Does a sum of classical squares stay positive?

(a) On the line, with [x, p] = i, let H be the Weyl-ordered operator with the symbol h = (x² + p²)² + 2(xp)². Prove or refute the claim H ≥ 0, and enclose E₀, the infimum of ⟨H⟩.
(b) As in (a), with h = (x² + p²)² + 4(xp)².

(a) Expanded, h = x⁴ + 4x²p² + p⁴. Weyl ordering turns x²p² into px²p − 1/2. So H = p⁴ + 4px²p + x⁴ − 2.

H is real, so take ψ real. Products are reduced by parts: ∫fψψ′ = −½∫f′ψ², ∫fψ′ψ″ = −½∫f′ψ′² and ∫fψψ″ = ∫(½f″ψ² − fψ′²).

The squares
  ‖ψ″ − x²ψ + ψ‖² = ⟨p⁴ + 2px²p − 2p² + x⁴ − 2x² − 1⟩
  2‖xψ′‖² = ⟨2px²p⟩
  2‖ψ′ + xψ‖² = ⟨2p² + 2x² − 2⟩
add up to ⟨H − 1⟩, so E₀ ≥ 1.

Mixing xψ′ into the squares does better:
  ‖ψ″ + x²ψ + (61/25)xψ′ + (61/50)ψ‖² = ⟨p⁴ + (2471/625)px²p − (122/25)p² + x⁴ − (122/25)x² + 1279/2500⟩
  (29/625)‖xψ′ + (1/2)ψ‖² = ⟨(29/625)px²p − 29/2500⟩
  (122/25)‖ψ′ + xψ‖² = ⟨(122/25)p² + (122/25)x² − 122/25⟩
These add up to ⟨H − 119/50⟩, so E₀ ≥ 119/50 = 2.38.

The state e^(−x²/2) has ⟨p⁴⟩ = 3/4, ⟨px²p⟩ = 3/4 and ⟨x⁴⟩ = 3/4, so E₀ ≤ 3/4 + 3 + 3/4 − 2 = 5/2 = 2.5.

So 2.380 ≤ E₀ ≤ 2.500, a gap of 4.9% of |E₀|. Numerically (uncertified) E₀ ≈ 2.4393. On the same scale the lower bounds 1.000 and 2.380 miss it by 59% and 2.4%, and the upper by 2.5%. The claim holds here. It can fail: the symbol x²p² gives px²p − 1/2, whose infimum is −1/4.

(b) Expanded, h = x⁴ + 6x²p² + p⁴. So H = p⁴ + 6px²p + x⁴ − 3.

The squares
  ‖ψ″ − x²ψ + ψ‖² = ⟨p⁴ + 2px²p − 2p² + x⁴ − 2x² − 1⟩
  4‖xψ′‖² = ⟨4px²p⟩
  2‖ψ′ + xψ‖² = ⟨2p² + 2x² − 2⟩
add up to ⟨H⟩, so E₀ ≥ 0.

Mixing xψ′ into the squares does better:
  ‖ψ″ + x²ψ + (14/5)xψ′ + (7/5)ψ‖² = ⟨p⁴ + (146/25)px²p − (28/5)p² + x⁴ − (28/5)x² + 1/25⟩
  (4/25)‖xψ′ + (1/2)ψ‖² = ⟨(4/25)px²p − 1/25⟩
  (28/5)‖ψ′ + xψ‖² = ⟨(28/5)p² + (28/5)x² − 28/5⟩
These add up to ⟨H − 13/5⟩, so E₀ ≥ 13/5 = 2.6.

The state e^(−x²/2) has ⟨p⁴⟩ = 3/4, ⟨px²p⟩ = 3/4 and ⟨x⁴⟩ = 3/4, so E₀ ≤ 3/4 + 9/2 + 3/4 − 3 = 3.

So 2.60 ≤ E₀ ≤ 3.00, a gap of 14% of |E₀|. Numerically (uncertified) E₀ ≈ 2.793. On the same scale the lower bounds 0.00 and 2.60 miss it by 100% and 6.9%, and the upper by 7.4%. The claim holds here.